Lehmann's bounds on two ¹A₁ levels of BHe₂⁷⁺ (equilateral triangle, R = 1.5 bohr)

Two electrons move in the continuum around fixed nuclei: B, He(1) and He(2) form an equilateral triangle of side R, where R = 1.5. In atomic units Ĥ = h₁ + h₂ + 1/r₁₂, with h = −∇²/2 − 5/r_B − 2/r_He(1) − 2/r_He(2). Energies omit the nuclear repulsion, 4/1.5 + 2·10/1.5 = 16. The point group is C2v, with B at (0, 0, 0.58), He(1) at (0, 0.75, −0.72) and He(2) at (0, −0.75, −0.72). In the sector ¹A₁ (totally symmetric), the levels are E₀ ≤ E₁ ≤ …, with each multiplet counted once. Enclose the lowest few together.

Energy bounds are rounded outwards (lower ones and ρ down, upper ones up), and certified gaps are rounded up. The height above E₀ and its percentage come from the printed bounds.

The states of h below −2.05 are counted by the eigenvalues above 1 of its Birman–Schwinger kernel. Expanding that in 1950 Sturmians, with a bound on the rest, shows that eigenvalue number 28 is at most 0.975, so there are only 27: 12×a₁ + 6×b₂ + 6×b₁ + 3×a₂. Gaussian orbitals |i⟩ approximate those, and 3×b₂ + 2×b₁ + 6×a₁ + a₂ more allow for correlation. Bounds on their residuals prove h ≥ Σ eᵢ|i⟩⟨i| − 2.05(1 − P), where P projects on all 39. These are the main ones used below, with their radius about the centre of charge, their mean inverse distance from each kind of centre (which shows where they sit) and their e:

orbital | √⟨r²⟩ | ⟨1/r_B⟩ | ⟨1/r_He(1)⟩ | e
1a₁ | 0.664 | 5.00 | 0.67 | −15.185
2a₁ | 0.965 | 1.00 | 1.31 | −7.399
3a₁ | 1.4 | 1.32 | 0.54 | −5.121
4a₁ | 1.2 | 1.16 | 1.00 | −4.904
5a₁ | 1.6 | 0.70 | 0.80 | −3.823
6a₁ | 1.9 | 0.63 | 0.64 | −3.540
7a₁ | 2.1 | 0.60 | 0.67 | −2.896

Without repulsion a configuration has its bare energy, the sum of its e. A state with an electron outside P is only known to lie above −15.185 − 2.05 = −17.235, a ceiling on every bound from these orbitals. Bazley's projection restores part of the repulsion: by Cauchy–Schwarz, 1/r₁₂ is at least the operator that is (Q r₁₂ Q)⁻¹ on a set Q of configurations and 0 elsewhere, so that replacement lowers every level.

Alone in Q, a configuration is lifted by 1/⟨r₁₂⟩, which is less than its true ⟨1/r₁₂⟩, while the others stay at their bare energies. The lowest few are:

sector | configuration | bare | ⟨r₁₂⟩ | bare + 1/⟨r₁₂⟩ | ⟨1/r₁₂⟩
¹A₁ | (1a₁)² | −15.185 − 15.185 = −30.370 | 0.4384 | −28.09 | 3.12
¹A₁ | 1a₁ 2a₁ | −15.185 − 7.399 = −22.584 | 1.272 | −21.80 | 1.00
¹A₁ | 1a₁ 3a₁ | −15.185 − 5.121 = −20.306 | 1.060 | −19.36 | 1.31
¹A₁ | 1a₁ 4a₁ | −15.185 − 4.904 = −20.089 | 1.370 | −19.36 | 1.12
¹A₁ | 1a₁ 5a₁ | −15.185 − 3.823 = −19.008 | 1.668 | −18.41 | 0.701
¹A₁ | 1a₁ 6a₁ | −15.185 − 3.540 = −18.725 | 1.933 | −18.21 | 0.630
¹A₁ | 1a₁ 7a₁ | −15.185 − 2.896 = −18.081 | 2.211 | −17.63 | 0.605

That projection supplies a ρ ≤ Eₙ. Take the lowest n Ritz functions ψ of K correlated Gaussians, with upper bounds λ and residuals r = (Ĥ − λ)ψ. If their matrix of (Ĥ − x)(Ĥ − ρ) has k negative eigenvalues, then at least k levels lie between x and ρ, so Eₙ₋ₖ > x. That is Lehmann's bound. Even with half its kinetic energy, h is certified to stay above −32. So with T the electrons' kinetic energy and any s > 0, Ĥ + c ≥ (T + s)/2 for c = 64 + s/2. Dividing the product by Ĥ + c gives a weighted bound, in which (ρ + c)μ takes the place of ‖r‖² when x is near λ, for a certified μ ≥ 2⟨r|(T + s)⁻¹|r⟩. For comparison, "one by one" estimates the gap from applying that to single functions from the top down, each taking as its ρ the better of the result for the level above and Bazley's bound on it.

¹A₁ has 18·19/2 (a₁⊗a₁) + 9·10/2 (b₂⊗b₂) + 8·9/2 (b₁⊗b₁) + 4·5/2 (a₂⊗a₂) = 262 configurations. With Q made from the lowest orbitals:

orbitals | size of Q | E₀ ≥ | E₁ ≥ | E₂ ≥
1 | 1 | −28.089 | −22.584 | −20.306
2 | 3 | −28.068 | −21.785 | −20.306
3 | 4 | −28.068 | −21.783 | −20.306
4 | 5 | −28.065 | −21.783 | −20.306
6 | 10 | −28.033 | −21.775 | −20.089
9 | 21 | −27.992 | −21.726 | −19.334
13 | 34 | −27.987 | −21.720 | −19.330
27 | 126 | −27.964 | −21.711 | −19.291
33 | 184 | −27.897 | −21.696 | −19.264
39 | 262 | −27.681 | −21.674 | −19.186

Take n = 2, ρ = −19.186, s = 20 and c = 74. In brackets is each Ritz value's gap to its weighted lower bound, with both rounded outwards:

K | λ₀ | λ₁ | seconds
8 | −27.275 (1.758) | −21.465 (5.775) | 0.5
16 | −27.377 (0.220) | −21.590 (1.809) | 1.2
32 | −27.388 (0.039) | −21.633 (0.219) | 2.6
64 | −27.3903 (0.0037) | −21.637 (0.024) | 7.7
128 | −27.39053 (0.00030) | −21.6382 (0.0028) | 23
256 | −27.390547 (0.000055) | −21.63834 (0.00030) | 81

At K = 256, the certified gaps compare with the estimates from the matrix's diagonal alone:

level | ‖r‖²/(ρ − λ) | unweighted gap | μ(ρ + c)/(ρ − λ) | weighted gap | one by one
E₀ | 3.02/8.204547 ≈ 0.37 | 0.37 | 8.18×10⁻⁶·54.814/8.204547 ≈ 5.5×10⁻⁵ | 0.000055 | 7.4×10⁻⁵
E₁ | 2.82/2.45234 ≈ 1.1 | 1.2 | 1.32×10⁻⁵·54.814/2.45234 ≈ 0.00030 | 0.00030 | 0.00030

level | leading configurations (uncertified) | best enclosure | height above E₀
E₀ | (1a₁)² 98% | [−27.390602, −27.390547] | —
E₁ | 1a₁ 2a₁ 97% | [−21.63864, −21.63834] | [5.751907, 5.752262] (±0.0031%)